Blume–Capel model on the square bilayer, with J₁, J₁′, h and D

The infinite square bilayer consists of the integer points (x, y, z) with z = 0 or 1, with metric R² = x² + y² + z². Each site has a spin S = 0 or ±1, and H = Σ J SᵢSⱼ + Σ D Sᵢ² − Σ h Sᵢ, counting each pair once, with couplings labelled by symmetry class.

class | R² | example | pairs per site
1 | 1 | (0,0,0) to (1,0,0), Δz = 0 | 2
1′ | 1 | (0,0,0) to (0,0,1), Δz = ±1 | 1/2

Bound the ground-state energy per site, E₀, for (J₁, J₁′, h, D) = (3, −3, 12, 2), (3, 1, 12, 2), (3, −3, 1, 2) and (−6, 3, 1, 6).

With spatial averages M = ⟨S⟩, Q = ⟨S²⟩ and C = ⟨SᵢSⱼ⟩, the energy per site is E = 2J₁C₁ + (1/2)J₁′C₁′ − hM + DQ. An inequality that holds in every state of a small cluster can be averaged over all the cluster's symmetry images. That makes it a linear constraint on these moments in any configuration, periodic or not. Below, a, b, c, … are the values on a cluster's sites, in order, and brackets give the classes of their pairs. Each step adds a constraint that the last optimum violates, and minimizes E again. The steps were picked from a wider search, with the final certificate known.

For (3, −3, 12, 2), E = −12M + 2Q + 6C₁ − (3/2)C₁′. Term by term, E ≥ −39/2 at the moments (M, Q, C₁, C₁′) = (1, 0, −1, 1).
On the site a (0,0,0), the integer N = a has ⟨N⟩ = M and ⟨N²⟩ = Q, so N(N−1) ≥ 0 gives L₁ = −M + Q ≥ 0. It was −1 at the last optimum; now linear programming gives E ≥ −35/2 at (1, 1, −1, 1).
On (0,0,0), (1,0,0) [in class 1], (a+b−1)(a+b−2) ≥ 0 gives L₂ = 1 − 3M + Q + C₁ ≥ 0. It was −2; now E ≥ −19/2 at (1/3, 1, −1, 1).
On the sites of L₂, (a+b)(a+b−1) ≥ 0 gives L₃ = −M + Q + C₁ ≥ 0. It was −1/3; now E ≥ −17/2 at (1/2, 1, −1/2, 1).
On the sites of L₂, −a − b + ab ≥ −1 in all 3² states, so L₄ = 1 − 2M + C₁ ≥ 0. It was −1/2; now E ≥ −13/2 at (1/2, 1/2, 0, 1).
On (0,0,0), (0,0,1) [in class 1′], (a−b)(a−b−1) ≥ 0 gives L₅ = Q − C₁′ ≥ 0. It was −1/2; now E ≥ −23/4 at (1/2, 1/2, 0, 1/2).
The certificate is E + 23/4 = (1/4)L₁ + (1/4)L₃ + (23/4)L₄ + (3/2)L₅, in which no term is negative. From above, a search of periodic cells suggests S = +1 where x + y ≡ 0 mod 2; otherwise S = 0 (4-site cell). Per cell SᵢSⱼ sums to 0 over 8 and 1 over 2 pairs, which matches the optimum, so E₀ = −23/4.
Relative to the ordering energy (a uniformly random configuration’s energy minus this one’s), 4/3 + 23/4 = 85/12, the gap went 194%, 166%, 53%, 39%, 11%, 0, and dropping one constraint reopens it to 3.5% (L₃), 39% (L₄) or 11% (L₅). Dropping just L₁ costs nothing. For general couplings the multipliers are (J₁′ + 2h + 2D − 8J₁)/4 on L₁, (8J₁ + J₁′ − 2h + 2D)/4 on L₃, (2h − J₁′ − 2D)/4 on L₄ and −J₁′/2 on L₅. Varying h alone, the proof holds for 23/2 ≤ h ≤ 25/2. Below 23/2 the structure is beaten by S = −1 where x + y ≡ 0 mod 2; otherwise S = +1 (4-site cell), with moments (0, 1, −1, 1). Above 25/2 it is beaten by S = +1 everywhere, with moments (1, 1, 1, 1).

For (3, 1, 12, 2), E = −12M + 2Q + 6C₁ + (1/2)C₁′. With L₁ to L₅, E ≥ −11/2 at (1/2, 1/2, 0, −1).
On the sites of L₅, (a+b)(a+b−1) ≥ 0 gives L₆ = −M + Q + C₁′ ≥ 0. It was −1; now E ≥ −5 at (1/2, 1/2, 0, 0).
The certificate is E + 5 = (1/2)L₁ + L₃ + 5L₄ + (1/2)L₆. Take S = +1 where x + y + z ≡ 0 mod 2; otherwise S = 0 (4-site cell). Per cell SᵢSⱼ sums to 0 over 8 and 0 over 2 pairs, which matches the optimum, so E₀ = −5.
Relative to the ordering energy, 4/3 + 5 = 19/3, the gap went 7.9%, 0, and dropping one constraint reopens it to 16% (L₃), 36% (L₄) or 7.9% (L₆). Dropping just L₁ costs nothing. The simpler choice of S = +1 everywhere has moments (1, 1, 1, 1), so the certificate's nonzero terms are L₃ = 1 and L₆ = 1, and it lies 1 + (1/2)·1 = 3/2 above the lower bound.

For (3, −3, 1, 2), E = −M + 2Q + 6C₁ − (3/2)C₁′. With L₁ to L₆, E ≥ −11/2 at (0, 1, −1, 1).
The certificate is E + 11/2 = L₃ + L₅ + 5(1 + C₁) + (1/2)(1 − C₁′). Take S = −1 where x + y ≡ 0 mod 2; otherwise S = +1 (4-site cell). Per cell SᵢSⱼ sums to −8 over 8 and 2 over 2 pairs, which matches the optimum, so E₀ = −11/2.
Relative to the ordering energy, 4/3 + 11/2 = 41/6, dropping one constraint reopens the gap to 7.3% (L₃) or 15% (L₅). As M = −L₃ + L₅ + (1 + C₁) − (1 − C₁′), any configuration within ε of E₀ has −2ε ≤ M ≤ ε.

For (−6, 3, 1, 6), E = −M + 6Q − 12C₁ + (3/2)C₁′. With L₁ to L₆, E ≥ −25/2 at (−1, 0, 1, −1).
On the sites of L₂, (a−b)(a−b−1) ≥ 0 gives L₇ = Q − C₁ ≥ 0. It was −1; now E ≥ −15/2 at (0, 1, 1, −1).
The certificate is E + 15/2 = L₆ + 5L₇ + 7(1 − C₁) + (1/2)(1 + C₁′). Take S = −1 where z ≡ 1 mod 2; otherwise S = +1 (2-site cell). Per cell SᵢSⱼ sums to 4 over 4 and −1 over 1 pairs, which matches the optimum, so E₀ = −15/2.
Relative to the ordering energy, 4 + 15/2 = 23/2, the gap went 43%, 0, and dropping one constraint reopens it to 8.7% (L₆) or 43% (L₇). For general couplings the multipliers are h on L₆, D − h on L₇, h − 2J₁ − D on (1 − C₁) and (J₁′ − 2h)/2 on (1 + C₁′). Varying h alone, the proof holds for 0 ≤ h ≤ 3/2.

The searches whose results were kept took 0.1 s.